Contact forces on a line: energy bounds for AAB, AAC and AABC with masses 1 : 1 : 2

Particles on a continuous line, at zero total momentum, have H = Σpᵢ²/2mᵢ − Σgᵢⱼ δ(xᵢ − xⱼ), with ħ = 1, masses m_A = 1, m_B = 1 and m_C = 2, and couplings g_AA = 0, g_AB = 2, g_AC = 1 and g_BC = 0. Like particles are bosons. Bound the bottom E of the spectrum of AAB, AAC and AABC, and test its stability.

Bounds given as decimals are rounded outwards (lower ones down, upper ones up), and decimal values of ε down. Percentages come from the printed numbers.

Pairs. If the kinetic energy is shared out as Σaᵢⱼpᵢⱼ², with pᵢⱼ conjugate to xᵢ − xⱼ, each attractive pair contributes at least −g²/4a. With μ the reduced mass, the naive a = 1/[2μ(N − 1)], for N particles, drops the pairs' overall motion, and Hall and Post's a = (mᵢ + mⱼ)/(2μΣm) does not. Their optimized version also mixes spectators' momenta into each pᵢⱼ (particles are numbered alphabetically). Percentages are gaps to the best upper bound, relative to its size.
For AAB, the attractive pairs AB get a = 1/2 and E ≥ 2 × (−2) = −4 (93%), or a = 2/3 and E ≥ 2 × (−3/2) = −3 (44%). With p₁₃ = (p₁ − p₃)/2 − (19/82)p₂, the shares can be a = 0.9325, rounded down, and E ≥ −2.145 (3.3%).
For AAC, the attractive pairs AC get a = 3/8 and E ≥ 2 × (−2/3) = −4/3 (97%), or a = 9/16 and E ≥ 2 × (−4/9) = −8/9 (31%). With p₁₃ = (p₁ − p₃)/2 − (21/64)p₂, the shares can be a = 0.72817, rounded down, and E ≥ −0.6867 (1.5%).
For AABC, the attractive pairs AB and AC get a = (1/3, 1/4) and E ≥ 2 × (−3) + 2 × (−1) = −8 (149%), or a = (2/5, 9/20) and E ≥ 2 × (−5/2) + 2 × (−5/9) = −55/9 (90%). With p₁₃ = (p₁ − p₃)/2 − (59/364)p₂ + (3/182)p₄ and p₁₄ = (p₁ − p₄)/2 − (13/215)p₂ + (39/430)p₃, the shares can be a = (0.8211, 0.4453), rounded down, and E ≥ −3.559 (11%).

Orderings. Cut space into the orderings of the particles, and split each contact's g into shares y and y′ for the two orderings that meet there. In one ordering, give the particles numbers u that step up by y from left to right. Completing the squares |∂ᵢΨ + 2mᵢuᵢΨ|², with Σmu shifted to 0, absorbs those shares and leaves the energy ε = −2[Σmu² − (Σmu)²/Σm], so E ≥ min ε. One choice is y = g/2. Another is Barta's, 2mᵢuᵢ = −∂ᵢ ln ψ for ψ = exp(−Σκᵢⱼ|xᵢ − xⱼ|) with κ = μg, and then ε is ψ's local energy. Mirror images are counted together.
For AAB, κ = 0 (AA) and 1 (AB).
ordering | ε for y = g/2 | 2mu from ψ | its ε
AAB | −4/3 | −1, −1, 2 | −3
ABA | −4 | −1, 0, 1 | −1
Halving is limited by ABA, where u = (0, 1, 2) and E ≥ −2[5 − 3²/3] = −4 (93%). Barta's choice is limited by AAB, and gives E ≥ −3 (44%).
For AAC, κ = 0 (AA) and 2/3 (AC).
ordering | ε for y = g/2 | 2mu from ψ | its ε
AAC | −1/2 | −2/3, −2/3, 4/3 | −8/9
ACA | −1 | −2/3, 0, 2/3 | −4/9
Halving is limited by ACA, where u = (0, 1/2, 1) and E ≥ −2[3/2 − 2²/4] = −1 (48%). Barta's choice is limited by AAC, and gives E ≥ −8/9 (31%).
For AABC, κ = 0 (AA), 1 (AB), 2/3 (AC) and 0 (BC).
ordering | ε for y = g/2 | 2mu from ψ | its ε
AABC | −12/5 | −5/3, −5/3, 2, 4/3 | −47/9
AACB | −3/5 | −5/3, −5/3, 4/3, 2 | −47/9
ABAC | −47/5 | −5/3, 0, 1/3, 4/3 | −17/9
ABCA | −12/5 | −5/3, 0, 0, 5/3 | −25/9
ACAB | −23/5 | −5/3, 0, −1/3, 2 | −31/9
BAAC | −3 | −2, 1/3, 1/3, 4/3 | −23/9
Halving is limited by ABAC, where u = (0, 1, 2, 5/2) and E ≥ −2[35/2 − 8²/5] = −47/5 (193%). Barta's choice is limited by AABC, and gives E ≥ −47/9 (63%).

Best shares. Maximizing min ε, with y + y′ ≥ g at each contact, is a convex problem, whose solution is rounded here. The last column compares its multipliers with the orderings' probabilities in the best one-term trial state, each rounded so that they add up to 1. For AAB:
ordering | y | ε | probability
AAB | 0, 1.27 | −2.151 | 0.634 / 0.571
ABA | 0.73, 0.73 | −2.132 | 0.366 / 0.429
So E ≥ −2.151, and with six decimals in y, E ≥ −2.144 (3.2%, 0.05 s).
For AAC:
ordering | y | ε | probability
AAC | 0, 0.586 | −0.6868 | 0.586 / 0.526
ACA | 0.414, 0.414 | −0.6856 | 0.414 / 0.474
So E ≥ −0.6868, and with six decimals in y, E ≥ −0.6863 (1.4%, <0.01 s).
For AABC:
ordering | y | ε | probability
AABC | 0, 1.43, −0.47 | −3.288 | 0.167 / 0.134
AACB | 0, 0.96, 0.47 | −3.288 | 0.127 / 0.101
ABAC | 0.76, 0.57, 0.15 | −3.254 | 0.177 / 0.219
ABCA | 0.95, 0, 0.85 | −3.246 | 0.190 / 0.194
ACAB | 0.7, 0.04, 1.05 | −3.286 | 0.177 / 0.165
BAAC | 1.24, 0, 0.3 | −3.272 | 0.162 / 0.187
So E ≥ −3.288, and with six decimals in y, E ≥ −3.271 (2.0%, 0.03 s).

Upper bounds. The state exp(−Σ c × gap between neighbours) is continuous if each rate c depends only on the two groups that the gap separates, and an ordering then has weight Π1/c, as does its mirror image.
For AAB, ψ has c = 1 (A|AB) and 2 (B|AA), and the weighted mean of its ε gives E ≤ −2. Rates (1.2, 1.8) give −2.057, and a sum of six such terms gives −2.077 (0.2 s).
For AAC, ψ has c = 2/3 (A|AC) and 4/3 (C|AA), and the weighted mean of its ε gives E ≤ −2/3. Rates (0.72, 1.3) give −0.6738, and a sum of six such terms gives −0.6766 (0.2 s).
For AABC, ψ has c = 5/3 (A|ABC), 2 (B|AAC), 4/3 (C|AAB), 10/3 (AA|BC) and 5/3 (AB|AC), and the weighted mean of its ε gives E ≤ −290/93. Rates (1.7, 2, 1.5, 3.1, 1.9) give −3.179, and a sum of six such terms gives −3.208 (4.3 s).

Result. The same method bounds the fragments, whose energies are the break-up thresholds. For AAB, −2.144 ≤ E ≤ −2.077. The thresholds obey E(AB) ≥ −1 and E(AA) ≥ 0, so AAB is stable by at least 1.0. For AAC, −0.6863 ≤ E ≤ −0.6766. The thresholds obey E(AC) ≥ −1/3 and E(AA) ≥ 0, so AAC is stable by at least 0.34. For AABC, −3.271 ≤ E ≤ −3.208. The thresholds obey E(AAB) ≥ −2.144, E(ABC) ≥ −1.439, E(AC) + E(AB) ≥ −1.334 and E(AAC) ≥ −0.687, and the rest are no lower than the last, so AABC is stable by at least 1.0.